Two-sided bounds for a Dirac particle in the Deutsch potential

In the continuum in three dimensions (ħ = c = 1, unit mass), the radial Dirac equations are G′ + κG/r = (1 + E − V)F and F′ − κF/r = (1 − E + V)G, with V = −0.4(1 − e^(−r))/r. Bound the lowest level above −1 for κ = −1 (1s1/2), κ = −2 (2p3/2) and κ = 1 (2p1/2). Errors are relative to the binding energy 1 − E.

Bounds are rounded outwards (lower ones down, upper ones up). Errors come from the printed numbers.

Eliminating F shows that Q = ∫[(G′ + κG/r)²/(1 + E − V) + (1 − E + V)G²] dr vanishes on an eigenfunction. Its denominator is positive for E > −1, as V ≤ 0. Completing the square with any guess y(r) for −F/G gives Q ≥ ∫(1 + y²)(L − E)G² dr, where L = V + (1 − y² + y′ − 2κy/r)/(1 + y²). So E ≥ inf L. Since Q falls as E rises, any G with Q < 0 at a trial energy under 1 puts a level below it (Talman's minimax). Averages are taken in G². From a simple start, and with coefficients from convex optimization, each step adds the term that does best and can be rounded and proved in interval arithmetic, with near ties going to the shorter formula. A few of the others, picked by rank, are compared with it, using unrounded and uncertified optima. The tables give L at a few radii, the lower bound's error, and the time to round and prove it. Errors are measured from the middle of a validated node count's interval.

Take κ = −1 (1s1/2). As V ≥ −0.4/r, E ≥ √(1 − 0.4²) ≥ 0.9165 (39%).
1. With y = 0.16, L = V + (0.9744 + 0.32/r)/1.0256 ≥ 0.9273, tightest at r ≈ 2.9.
2. Adding e^(−0.5r) removes 91% of the error. That gain would be 93% as large with r/√(4 + r²) and 34% with 1/(5 + r). With y = 0.165 − 0.126e^(−0.5r), y′ + 2y/r = 0.33/r + 0.063(r − 4)e^(−0.5r)/r and L ≥ 0.9389, tightest at r ≈ 1.8 and 6.6.
3. Adding r/(0.25 + r²) removes 67% of the error. That gain would be 86% as large with r e^(−2r) and 5.1% with 1/(5 + r). With y = 0.1685 − 0.09e^(−0.5r) − 0.0415r/(0.25 + r²), y′ + 2y/r = 0.337/r + 0.045(r − 4)e^(−0.5r)/r − 0.166(3 + 4r²)/(1 + 4r²)² and L ≥ 0.9397, tightest at r ≈ 0.57, 2.1 and 6.2.
A node count gives 0.9401019 < E < 0.9401020.
step | L(0.8) | L(2.3) | L(4.4) | L(7.6) | L(10) | error | time
1 | 1.0648 | 0.9293 | 0.9312 | 0.9385 | 0.9413 | 21% | 20 ms
2 | 0.9538 | 0.9395 | 0.9395 | 0.9391 | 0.9399 | 2.0% | 0.1 s
3 | 0.94130 | 0.93975 | 0.93989 | 0.93981 | 0.94036 | 0.67% | 0.2 s
G = r e^(−0.29r) has ⟨V⟩ = −3132/31205 ≈ −0.1003685 and ⟨0.29²/(1.94087 − V)⟩ ≈ 0.0412304, whose sum is below −0.05913, so E ≤ 0.94087 (1.3%). G = r e^(−0.319√(r² + 2.25)) has ⟨V⟩ ≈ −0.10195834 and ⟨(0.319r/√(2.25 + r²))²/(1.940135 − V)⟩ ≈ 0.04209255, whose sum is below −0.059865, so E ≤ 0.940135 (0.055%). The Schrödinger equation gives about 0.940676, rest mass included, which these bounds exclude even without the node count.

Take κ = −2 (2p3/2). As V ≥ −0.4/r, E ≥ √(1 − (0.4/2)²) ≥ 0.97979 (1.4%).
1. With y = 0.101, L = V + (0.989799 + 0.404/r)/1.010201 ≥ 0.97979, tightest at r ≈ 11.
2. Adding r/√(4 + r²) removes 66% of the error. That gain would be 99% as large with e^(−0.5r). With y = 0.04 + 0.06052r/√(4 + r²), y′ + 4y/r = 0.16/r + 0.24208(5 + r²)/(4 + r²)^(3/2) and L ≥ 0.979971, tightest at r ≈ 5.5 and 40.
3. Adding e^(−0.2r) removes 84% of the error. That gain would be 94% as large with r/√(100 + r²). With y = 0.007 + 0.09329r/√(4 + r²) + 0.0036e^(−0.2r), y′ + 4y/r = 0.028/r + 0.37316(5 + r²)/(4 + r²)^(3/2) + 0.00072(20/r − 1)e^(−0.2r) and L ≥ 0.980051, tightest at r ≈ 5.3 and 14.
A node count gives 0.980066070 < E < 0.980066072.
step | L(3) | L(7) | L(12) | L(18) | L(30) | error | time
1 | 0.98642 | 0.97984 | 0.97980 | 0.97980 | 0.97980 | 1.4% | 10 ms
2 | 0.98173 | 0.980005 | 0.980022 | 0.979992 | 0.979973 | 0.48% | 0.1 s
3 | 0.980532 | 0.980063 | 0.980053 | 0.980053 | 0.980054 | 0.076% | 0.2 s
G = r² e^(−0.2r) has ⟨V⟩ = −477/12005 ≈ −0.039733444 and ⟨0.2²/(1.9800727 − V)⟩ ≈ 0.019806086, whose sum is below −0.0199273, so E ≤ 0.9800727 (0.033%). G = r² e^(−0.201√(r² + 1.44)) has ⟨V⟩ ≈ −0.0395900076 and ⟨(0.201r/√(1.44 + r²))²/(1.9800667 − V)⟩ ≈ 0.0196566217, whose sum is below −0.0199333, so E ≤ 0.9800667 (0.0032%).

Take κ = 1 (2p1/2).
1. With y = −1.26/r + 0.09, y′ − 2y/r = 3.78/r² − 0.18/r and L ≥ 0.9771, tightest at r ≈ 9.4.
2. Adding 1/(0.5 + r) removes 99% of the error. That gain would be 95% as large with r/(0.25 + r²). With y = −1.153/r + 0.101 − 0.3291/(0.5 + r), y′ − 2y/r = 3.459/r² − 0.202/r + 1.3164(1 + 3r)/(r(1 + 2r)²) and L ≥ 0.979422, tightest at r ≈ 14.
3. Adding e^(−0.2r) removes 45% of the error. That gain would be 51% as large with r/√(100 + r²). With y = −1.128/r + 0.10184 − 0.3715/(0.5 + r) + 0.00483e^(−0.2r), y′ − 2y/r = 3.384/r² − 0.20368/r + 1.486(1 + 3r)/(r(1 + 2r)²) − 0.000966(10 + r)e^(−0.2r)/r and L ≥ 0.979437, tightest at r ≈ 0.97, 5.0, 13 and 47.
A node count gives 0.97945552 < E < 0.97945553.
step | L(3) | L(6.6) | L(11) | L(18) | L(30) | error | time
1 | 1.0015 | 0.9782 | 0.9773 | 0.9786 | 0.9803 | 11% | 90 ms
2 | 0.979876 | 0.979453 | 0.979431 | 0.979435 | 0.979507 | 0.16% | 0.3 s
3 | 0.979776 | 0.979452 | 0.979440 | 0.979443 | 0.979442 | 0.090% | 0.3 s
G = r² e^(−0.21r) has ⟨V⟩ ≈ −0.041678565 and ⟨(3/r − 0.21)²/(1.9794627 − V)⟩ ≈ 0.021141183, whose sum is below −0.0205373, so E ≤ 0.9794627 (0.035%). G = r² e^(−0.209√(r² + 1.44)) has ⟨V⟩ ≈ −0.041107968 and ⟨(3/r − 0.209r/√(1.44 + r²))²/(1.9794607 − V)⟩ ≈ 0.020568637, whose sum is below −0.0205393, so E ≤ 0.9794607 (0.025%).

Without the node counts, the best bounds above put E(−2) − E(−1) between 0.03991 and 0.04037, and E(1) − E(−2) between −0.000630 and −0.000590, which fixes the sign of this spin–orbit splitting.